Weighted Anderson clusters for the spin-(½, 1) Heisenberg chain with three-site exchange

Each cell n ∈ ℤ has spins aₙ and bₙ of lengths ½ and 1 (ħ = 1), and

H = Σₙ [aₙ·bₙ + bₙ·aₙ₊₁ + 0.1 {aₙ·bₙ, bₙ·aₙ₊₁}],

where braces are an anticommutator. Bound the ground-state energy per cell, e, by sharing each coupling among its copies in a finite cluster, equally and then optimally.

Gaps come from the printed, rounded bounds.

If the translates of K add up to H, then e is at least K's lowest level. All bounds are verified and rounded outwards. On the consecutive sites a₁, b₁, a₂, equal shares give

K = a₁·b₁ + b₁·a₂ + (1/10) {a₁·b₁, b₁·a₂}.

The sectors of K begin at −1.8 for total spin 0 (1 multiplet), −1.05 for 1 (2) and 1.05 for 2 (1). So e ≥ −1.8.

On the consecutive sites a₁, b₁, a₂, b₂ (written a₁…b₂), equal shares give

K = (1/2) (a₁·b₁ + a₂·b₂) + b₁·a₂ + (1/10) {a₁·b₁, b₁·a₂}.

For total spin 1, with a₁ + b₁ and a₁ + b₁ + a₂ of lengths (½, 0), (½, 1), (3/2, 1) or (3/2, 2), the matrix is [[−13/10, √2/4, 0, 0], [√2/4, −29/60, 19√2/60, 0], [0, 19√2/60, −13/24, √5/8], [0, 0, √5/8, 17/40]]. The sectors of K begin at −1.05 for total spin 0 (2 multiplets), −1.466 for 1 (4), −1.059 for 2 (3) and 1.05 for 3 (1). So e ≥ −1.466.

The lowest multiplet has ⟨a₁·b₁⟩ = −0.93 and ⟨a₂·b₂⟩ = −0.60. To first order, moving part of a positive coupling to a copy with a higher mean raises the level. Optimizing and rounding gives

K = (1/6) a₁·b₁ + (5/6) a₂·b₂ + b₁·a₂ + 0.1 {a₁·b₁, b₁·a₂}.

For total spin 1, with a₁ + b₁ and a₁ + b₁ + a₂ of lengths (½, 0), (½, 1), (3/2, 1) or (3/2, 2), the matrix is [[−29/30, 5√2/12, 0, 0], [5√2/12, −19/60, 19√2/60, 0], [0, 19√2/60, −5/8, 5√5/24], [0, 0, 5√5/24, 1/120]]. The sectors of K begin at −1.05 for total spin 0, −1.4122 for 1, −1.366 for 2 and 1.05 for 3. So e ≥ −1.413.

Matrix-product states of bond dimension χ give e ≤ −1.354 (χ = 2), −1.3631 (χ = 4) and −1.3634 (χ = 8 to 48). For 10 of the 16 clusters tried, picked by their results, the table has the lower bound with equal shares, that level's total spin, and the bound with optimized shares. A gap is the distance to −1.3634 as a fraction of |e| ≈ 1.3634.

cluster | spins | states | equal shares | total spin | gap | optimized | gap | time
a₁b₁a₂ | 3 | 12 | −1.8 | 0 | 32% | −1.8 | 32% | 0.01 s
a₁…b₂ | 4 | 36 | −1.466 | 1 | 7.5% | −1.413 | 3.6% | 0.02 s
b₁…b₃ | 5 | 108 | −1.409 | 2 | 3.3% | −1.384 | 1.5% | 0.02 s
a₁…b₃ | 6 | 216 | −1.442 | 3/2 | 5.8% | −1.384 | 1.5% | 0.07 s
b₁…b₄ | 7 | 648 | −1.391 | 5/2 | 2.0% | −1.375 | 0.85% | 0.1 s
a₁…b₄ | 8 | 1296 | −1.423 | 2 | 4.4% | −1.375 | 0.85% | 0.3 s
a₁…a₅ | 9 | 2592 | −1.458 | 3/2 | 6.9% | −1.375 | 0.85% | 0.6 s
b₁…b₅ | 9 | 3888 | −1.383 | 3 | 1.4% | −1.3707 | 0.54% | 1 s
a₁…b₅ | 10 | 7776 | −1.411 | 5/2 | 3.5% | −1.3704 | 0.51% | 3 s
a₁…a₆ | 11 | 15552 | −1.439 | 2 | 5.5% | −1.3702 | 0.50% | 5 s

So −1.3702 ≤ e ≤ −1.3634. The lower bound comes from the row a₁…a₆, by a separate certificate that is not printed. Optimized, b₁…b₄ already beats the −1.383 of nine spins with equal shares. The cluster a₁…a₅, which cuts b₀·a₁, {a₀·b₀, b₀·a₁} on the left and a₅·b₅, {a₅·b₅, b₅·a₆} on the right, leaves an optimized gap of 0.0116, which is 1.6 times the 0.0073 of b₁…b₅, which cuts a₁·b₁, {a₁·b₁, b₁·a₂} on the left and b₅·a₆, {a₅·b₅, b₅·a₆} on the right. On a₁…a₅ optimizing gains 0.083. With the rest kept equal, reweighting aₙ·bₙ and bₙ·aₙ₊₁ alone recovers 97% of the unrounded gain; {aₙ·bₙ, bₙ·aₙ₊₁} alone, 8% (separate gains need not add up).

On a₁…a₆, the rounded shares below, listed from left to right, prove e ≥ −1.3712. This cluster's −1.3702 in the table above uses the shares before rounding. At the optimum, some state of the lowest level gives all copies of a term one mean. The means are uncertified.

term | copies' means at equal shares | new shares | common mean at the optimum | trial state
aₙ·bₙ | −0.98, −0.73, −0.72, −0.73, −0.70 | 0, 0.18, 0.38, 0.33, 0.11 | −0.729 | −0.726
bₙ·aₙ₊₁ | −0.70, −0.73, −0.72, −0.73, −0.98 | 0.11, 0.33, 0.38, 0.18, 0 | −0.730 | −0.726
{aₙ·bₙ, bₙ·aₙ₊₁} | 1.29, 0.90, 0.87, 0.90, 1.29 | 0, 0.03, 0.04, 0.03, 0 | 0.888 | 0.887

Periodic rings have the uncertified energies per cell −1.3658 for 4 cells (inside [−1.3702, −1.3634]), −1.3641 for 5 (inside) and −1.3636 for 6 (inside).

With coupling J on {aₙ·bₙ, bₙ·aₙ₊₁}, the cluster a₁…b₂ has these rounded best shares. The upper bounds use χ ≤ 16.

J | equal-share bound | shares of aₙ·bₙ | e ≥ | e ≤
0.05 | −1.542 | 0.1, 0.9 | −1.456 | −1.408
0.15 | −1.398 | 0.25, 0.75 | −1.372 | −1.319
0.2 | −1.340 | 0.4, 0.6 | −1.333 | −1.277
0.3 | −1.268 | 0.6, 0.4 | −1.263 | −1.198